Barta's bound for the XXZ model on a 16-site fragment of the honeycomb lattice

For 16 spins 1/2, H = Σ (SᵢˣSⱼˣ + SᵢʸSⱼʸ + 2 SᵢᶻSⱼᶻ) over 18 bonds: 1–2, 1–5, 2–6, 3–4, 3–7, 4–8, 5–9, 6–7, 6–10, 7–11, 8–12, 9–10, 9–13, 10–14, 11–12, 11–15, 12–16, 14–15. Bound the lowest energy E with total Sᶻ = 0, and the step from E to the lowest energy with Sᶻ = 1.

Bounds are rounded outwards (lower ones down, upper ones up) unless marked “about”, and the stars' minima are rounded down. Errors and the step's range come from the printed bounds.

Rotating the sublattice {1,3,6,8,9,11,14,16} by π about z (Marshall) makes every exchange element −1/2, so E ≥ min Hψ/ψ for any ψ > 0 on the 12,870 configurations with 8 spins down. If a counts antiparallel bonds, ψ = 1 has Hψ/ψ = 9 − 1.5a. As a is at most 18 and averages 18×2×8×8/(16×15) = 48/5, −18 ≤ E ≤ −5.400.

Take ψ = tᵃ with t = 1.57. Exchanging an antiparallel bond's spins adds −½t^(the change in a) to the diagonal energy. The worst configuration at each a:
a | configurations | down spins of the worst | Hψ/ψ
18 | 2 | {2,4,5,7,10,12,13,15} | −9 − ½(7t⁻² + 6t⁻³ + 5t⁻⁴) ≥ −11.607
16 | 22 | {1,3,6,8,9,11,12,14} | −7 − ½(t² + 1 + t⁻¹ + 6t⁻² + 4t⁻³ + 3t⁻⁴) ≥ −11.032
15 | 68 | {2,4,5,7,10,11,12,13} | −6 − ½(t³ + 1 + 3t⁻¹ + 6t⁻² + 2t⁻³ + 2t⁻⁴) ≥ −11.031
14 | 284 | {2,4,5,6,7,12,13,15} | −5 − ½(t⁴ + 3 + 2t⁻¹ + 5t⁻² + 2t⁻³ + t⁻⁴) ≥ −11.530
13 | 616 | {1,6,7,8,9,11,12,14} | −4 − ½(t³ + 2t² + t + t⁻¹ + 5t⁻² + 2t⁻³ + t⁻⁴) ≥ −10.859
12 | 1316 | {1,3,8…12,14} | −3 − ½(t⁴ + t² + 5 + 3t⁻¹ + 2t⁻²) ≥ −11.132
11 | 2020 | {2,4,5,6,8,10,13,15} | −2 − ½(t⁴ + t³ + t² + t + 1 + t⁻¹ + 4t⁻² + t⁻³) ≥ −10.750
10 | 2336 | {2,4,5,6,7,11,13,15} | −1 − ½(2t⁴ + t² + t + 3 + t⁻¹ + 2t⁻²) ≥ −11.318
9 | 2300 | {2,5,6,7,8,11,12,13} | −½(t⁴ + 2t³ + 2t² + 2 + t⁻¹ + t⁻²) ≥ −10.894
8 | 1884 | {5…12} | 1 − ½(4t³ + 4t²) ≥ −11.670
7 | 1192 | {6…13} | 2 − ½(5t³ + 2t²) ≥ −10.140
6 | 584 | {1,3,5,7,9,11,13,15} | 3 − ½(3t⁴ + 3t²) ≥ −9.811
5 | 196 | {3,4,6…10,13} | 4 − ½(t⁴ + 4t³) ≥ −6.778
4 | 40 | {1…8} | 5 − ½(2t⁴ + 2t³) ≥ −4.946
3 | 8 | {1,2,5,6,9,10,14,15} | 6 − ½(t⁴ + t³ + t²) ≥ −0.206
2 | 2 | {1,2,5,6,9,10,13,14} | 7 − ½(t⁴ + t²) ≥ 2.729
So E ≥ −11.670. Raising t worsens the row a = 8, and lowering it a = 18. Numerically, those values of a hold 0.012% and 52% of the true state's weight.

For comparison, a star of d bonds with Sᶻ = m has its lowest level at −Δ/4 − ½√((d+1)²/4 + (Δ² − 1)m²) if |m| ≤ (d − 1)/2, where Δ = 2 is the zz coupling. Its polarized states, at Δd/4, lie higher. H is the sum of the stars of 1, 2 and 3 bonds around {1,3,6,8,9,11,14,16}, with the minima −0.5 − 2/4, −0.5 − ½√(1.5² + 3×0.5²) and −0.5 − ½√(2² + 3×1²), so E ≥ −1 − 4×1.367 − 3×1.823 = −11.937.

The eigenvector certifies −10.61138 ≤ E ≤ −10.61137. Barta's and Rayleigh's bounds, each optimized, with parameters counted after symmetry and errors relative to that upper end:
  tᵃ (1 parameter): −11.618 (9.5%) and −10.025 (5.5%)
  a factor per bond (10 parameters, 0.1 s): −11.378 (7.2%) and −10.148 (4.4%)
  + pairs at distance 2 (23 parameters, 0.4 s): −11.069 (4.3%) and −10.286 (3.1%)
  + all pairs (56 parameters, 3 s): −10.823 (2.0%) and −10.525 (0.81%)
Rayleigh's best t is about 2.252, and at its unrounded value Barta's bound is about −43.2.

With 7 spins down, such functions give [−10.219, −9.874]. So by them alone the step lies between −10.219 + 10.525 = 0.306 and −9.874 + 10.823 = 0.949. That sector's eigenvector certifies [−9.91554, −9.91553], and the two eigenvectors narrow the difference to [0.69583, 0.69585].